Where Temple's bound loses for ¹A₁′, ³E′ and ¹E′ in Li₃⁷⁺ (equilateral triangle, R = 1.5 bohr)

Two electrons move in the continuum around fixed nuclei: Li(1), Li(2) and Li(3) form an equilateral triangle of side R, where R = 1.5. In atomic units Ĥ = h₁ + h₂ + 1/r₁₂, with h = −∇²/2 − 3/r_Li(1) − 3/r_Li(2) − 3/r_Li(3). Energies omit the nuclear repulsion, 3·9/1.5 = 18. The point group is D3h, with Li(1) at (0.87, 0, 0), Li(2) at (−0.43, 0.75, 0) and Li(3) at (−0.43, −0.75, 0). In each of the sectors ¹A₁′ (totally symmetric), ³E′ (transforming like x) and ¹E′, the levels are E₀ ≤ E₁ ≤ …, with each multiplet counted once. How is a trial function's residual spread over kinetic energy, and what does weighting it gain?

Bounds are rounded outwards (lower ones and ρ down, upper ones up), and gaps and percentages come from the printed numbers. Gaps, w and w·m are rounded up, and shares of ‖r‖² down.

Certified lower bounds on the levels of h include −9.164 (1a₁′), −8.196 (1e′), −4.605 (2a₁′) and −4.480 (2e′). Their sums bound the levels of Ĥ, as the repulsion is positive. Bazley's projection, 1/r₁₂ ≥ (Q r₁₂ Q)⁻¹ with Q spanned by the pairs of 40 orbitals, restores part of it:

sector | some low configurations without repulsion | Bazley's E₀ ≥ | Bazley's E₁ ≥
¹A₁′ | (1a₁′)² −18.328, (1e′)² −16.392, 1a₁′ 2a₁′ −13.769 | −17.346 | −14.985
³E′ | 1a₁′ 1e′ −17.360, 1a₁′ 2e′ −13.644, 1e′ 2a₁′ −12.801 | −16.647 | −12.936
¹E′ | 1a₁′ 1e′ −17.360, (1e′)² −16.392, 1a₁′ 2e′ −13.644 | −16.255 | −15.175

For a normalized ψ of K symmetrized correlated Gaussians, λ = ⟨Ĥ⟩ is an upper bound and r = (Ĥ − λ)ψ is the residual. If λ < ρ ≤ E₁, then (Ĥ − E₀)(Ĥ − ρ) ≥ 0, which gives Temple's E₀ ≥ λ − ‖r‖²/(ρ − λ). Even with half its kinetic energy, h is certified to stay above −15.2. So with T the electrons' kinetic energy and any s > 0, Ĥ + c ≥ (T + s)/2 for c = 30.4 + s/2. Dividing the product by Ĥ + c discounts the residual's short wavelengths, and gives the weighted bound E₀ ≥ λ − μ(ρ + c)/(ρ − λ) for a certified μ ≥ 2⟨r|(T + s)⁻¹|r⟩. Both norms are rounded up far enough to cover the rounding of λ.

Both norms come from m(t) = ⟨r|exp(−tT)|r⟩, in which kinetic energies above about 1/t are damped: ‖r‖² = m(0), and μ must be at least 2∫exp(−st)m(t)dt over t > 0. That integrand is convex, so trapezoids overestimate it, and any μ ≥ Σ w·m will do. The weight w is exp(−st) times the lengths of the intervals beside t, with 2/s for the unbounded one. Each sector's first table has m for several bases, and that sum for the largest, all rounded up. Its second compares some smaller bases' gaps with their error, estimated by the height δ of their λ above the best one.

¹A₁′ has ρ = −14.985, s = 5 and c = 32.9:

t | m, K = 8 | m, K = 32 | m, K = 128 | w | w·m
0 | 15.6 | 2.44 | 0.416 | 1.00×10⁻⁶ | 4.16×10⁻⁷
1×10⁻⁶ | not computed | not computed | 0.0332 | 5.00×10⁻⁶ | 1.66×10⁻⁷
5×10⁻⁶ | not computed | not computed | 0.0104 | 1.90×10⁻⁵ | 1.98×10⁻⁷
2×10⁻⁵ | not computed | 0.350 | 0.00377 | 9.50×10⁻⁵ | 3.59×10⁻⁷
0.0001 | 7.29 | 0.123 | 0.00101 | 0.000480 | 4.85×10⁻⁷
0.0005 | 2.64 | 0.0361 | 0.000303 | 0.00190 | 5.76×10⁻⁷
0.002 | 0.706 | 0.0135 | 0.000120 | 0.00941 | 1.13×10⁻⁶
0.01 | 0.199 | 0.00392 | 3.15×10⁻⁵ | 0.0457 | 1.44×10⁻⁶
0.05 | 0.0502 | 0.000693 | 5.23×10⁻⁶ | 0.148 | 7.75×10⁻⁷
0.2 | 0.00732 | 8.16×10⁻⁵ | 6.70×10⁻⁷ | 0.203 | 1.37×10⁻⁷

The sum is at most 5.69×10⁻⁶. With μ = 5.69×10⁻⁶ and λ = −17.3176014 the gap is 5.69×10⁻⁶·17.915/2.3326014 ≤ 0.0000438, against Temple's 0.416/2.3326014 ≤ 0.179. So E₀ ∈ [−17.3176452, −17.3176014].

K | λ | δ | ‖r‖² | μ | Temple gap/δ | weighted gap/δ
2 | −17.102 | 0.216 | 35.1 | 0.397 | 77 | 16
4 | −17.251 | 0.0666 | 23.9 | 0.140 | 158 | 17
8 | −17.302 | 0.0156 | 15.6 | 0.0348 | 432 | 17
16 | −17.3149 | 0.00270 | 7.01 | 0.00644 | 1114 | 18
32 | −17.31734 | 0.000261 | 2.44 | 0.000637 | 4008 | 19

³E′ has ρ = −12.936, s = 5 and c = 32.9:

t | m, K = 8 | m, K = 32 | m, K = 128 | w | w·m
0 | 17.8 | 3.53 | 0.656 | 1.00×10⁻⁶ | 6.56×10⁻⁷
1×10⁻⁶ | not computed | not computed | 0.0664 | 5.00×10⁻⁶ | 3.32×10⁻⁷
5×10⁻⁶ | not computed | not computed | 0.0173 | 1.90×10⁻⁵ | 3.29×10⁻⁷
2×10⁻⁵ | not computed | 0.592 | 0.00612 | 9.50×10⁻⁵ | 5.82×10⁻⁷
0.0001 | 8.02 | 0.199 | 0.00211 | 0.000480 | 1.02×10⁻⁶
0.0005 | 3.04 | 0.0648 | 0.000707 | 0.00190 | 1.35×10⁻⁶
0.002 | 0.911 | 0.0240 | 0.000246 | 0.00941 | 2.32×10⁻⁶
0.01 | 0.225 | 0.00698 | 6.06×10⁻⁵ | 0.0457 | 2.77×10⁻⁶
0.05 | 0.0614 | 0.00121 | 9.61×10⁻⁶ | 0.148 | 1.43×10⁻⁶
0.2 | 0.0127 | 0.000132 | 9.76×10⁻⁷ | 0.203 | 1.99×10⁻⁷

The sum is at most 1.10×10⁻⁵. With μ = 1.10×10⁻⁵ and λ = −16.6385490 the gap is 1.10×10⁻⁵·19.964/3.7025490 ≤ 0.0000594, against Temple's 0.656/3.7025490 ≤ 0.178. So E₀ ∈ [−16.6386084, −16.6385490].

K | λ | δ | ‖r‖² | μ | Temple gap/δ | weighted gap/δ
2 | −16.266 | 0.373 | 43.2 | 0.690 | 35 | 11
4 | −16.542 | 0.0965 | 29.4 | 0.187 | 84 | 11
8 | −16.617 | 0.0215 | 17.8 | 0.0421 | 225 | 11
16 | −16.6342 | 0.00435 | 9.26 | 0.00946 | 576 | 12
32 | −16.63809 | 0.000459 | 3.53 | 0.00110 | 2077 | 13

¹E′ has ρ = −15.175, s = 5 and c = 32.9:

t | m, K = 8 | m, K = 32 | m, K = 128 | w | w·m
0 | 19.9 | 4.53 | 0.741 | 1.00×10⁻⁶ | 7.41×10⁻⁷
1×10⁻⁶ | not computed | not computed | 0.0900 | 5.00×10⁻⁶ | 4.50×10⁻⁷
5×10⁻⁶ | not computed | not computed | 0.0268 | 1.90×10⁻⁵ | 5.10×10⁻⁷
2×10⁻⁵ | not computed | 0.898 | 0.0117 | 9.50×10⁻⁵ | 1.12×10⁻⁶
0.0001 | 9.63 | 0.254 | 0.00353 | 0.000480 | 1.70×10⁻⁶
0.0005 | 3.76 | 0.0989 | 0.00109 | 0.00190 | 2.08×10⁻⁶
0.002 | 1.10 | 0.0389 | 0.000389 | 0.00941 | 3.67×10⁻⁶
0.01 | 0.286 | 0.0102 | 0.000107 | 0.0457 | 4.89×10⁻⁶
0.05 | 0.0746 | 0.00184 | 1.86×10⁻⁵ | 0.148 | 2.76×10⁻⁶
0.2 | 0.0127 | 0.000227 | 2.39×10⁻⁶ | 0.203 | 4.86×10⁻⁷

The sum is at most 1.85×10⁻⁵. With μ = 1.85×10⁻⁵ and λ = −16.220270 the gap is 1.85×10⁻⁵·17.725/1.045270 ≤ 0.000314, against Temple's 0.741/1.045270 ≤ 0.709. So E₀ ∈ [−16.220584, −16.220270].

K | λ | δ | ‖r‖² | μ | Temple gap/δ | weighted gap/δ
1 | −15.269 | 0.951 | 52.6 | 1.51 | 588 | 299
2 | −15.918 | 0.302 | 45.6 | 0.467 | 203 | 37
4 | −16.100 | 0.120 | 32.2 | 0.222 | 290 | 35
8 | −16.194 | 0.0263 | 19.9 | 0.0509 | 743 | 34

At most 2.72 m(t) of ‖r‖² can lie at kinetic energies T < 1/t, so the rest lies higher. That share is shown for the largest basis, using a lower bound on its ‖r‖². The table also gives the factors by which the error and the two norms fall as K grows, and the enclosure's width relative to the ionization energy (the ion's ground energy, from a separate trial function, less this level's upper bound: −9.162 + 17.317 = 8.155 for ¹A₁′, −9.162 + 16.638 = 7.476 for ³E′, −9.162 + 16.220 = 7.058 for ¹E′).

sector | share of ‖r‖² | K | δ falls by | μ by | ‖r‖² by | width | seconds for the largest basis
¹A₁′ | 1 − 2.72·0.0332/0.415 ≥ 78% at T > 1000000 | 8 → 32 | 60 | 55 | 6.4 | 0.00054% | 52
³E′ | 1 − 2.72·0.0664/0.655 ≥ 72% at T > 1000000 | 8 → 32 | 47 | 38 | 5.0 | 0.00079% | 48
¹E′ | 1 − 2.72·0.0268/0.740 ≥ 90% at T > 200000 | 2 → 8 | 11 | 9.2 | 2.3 | 0.0044% | 50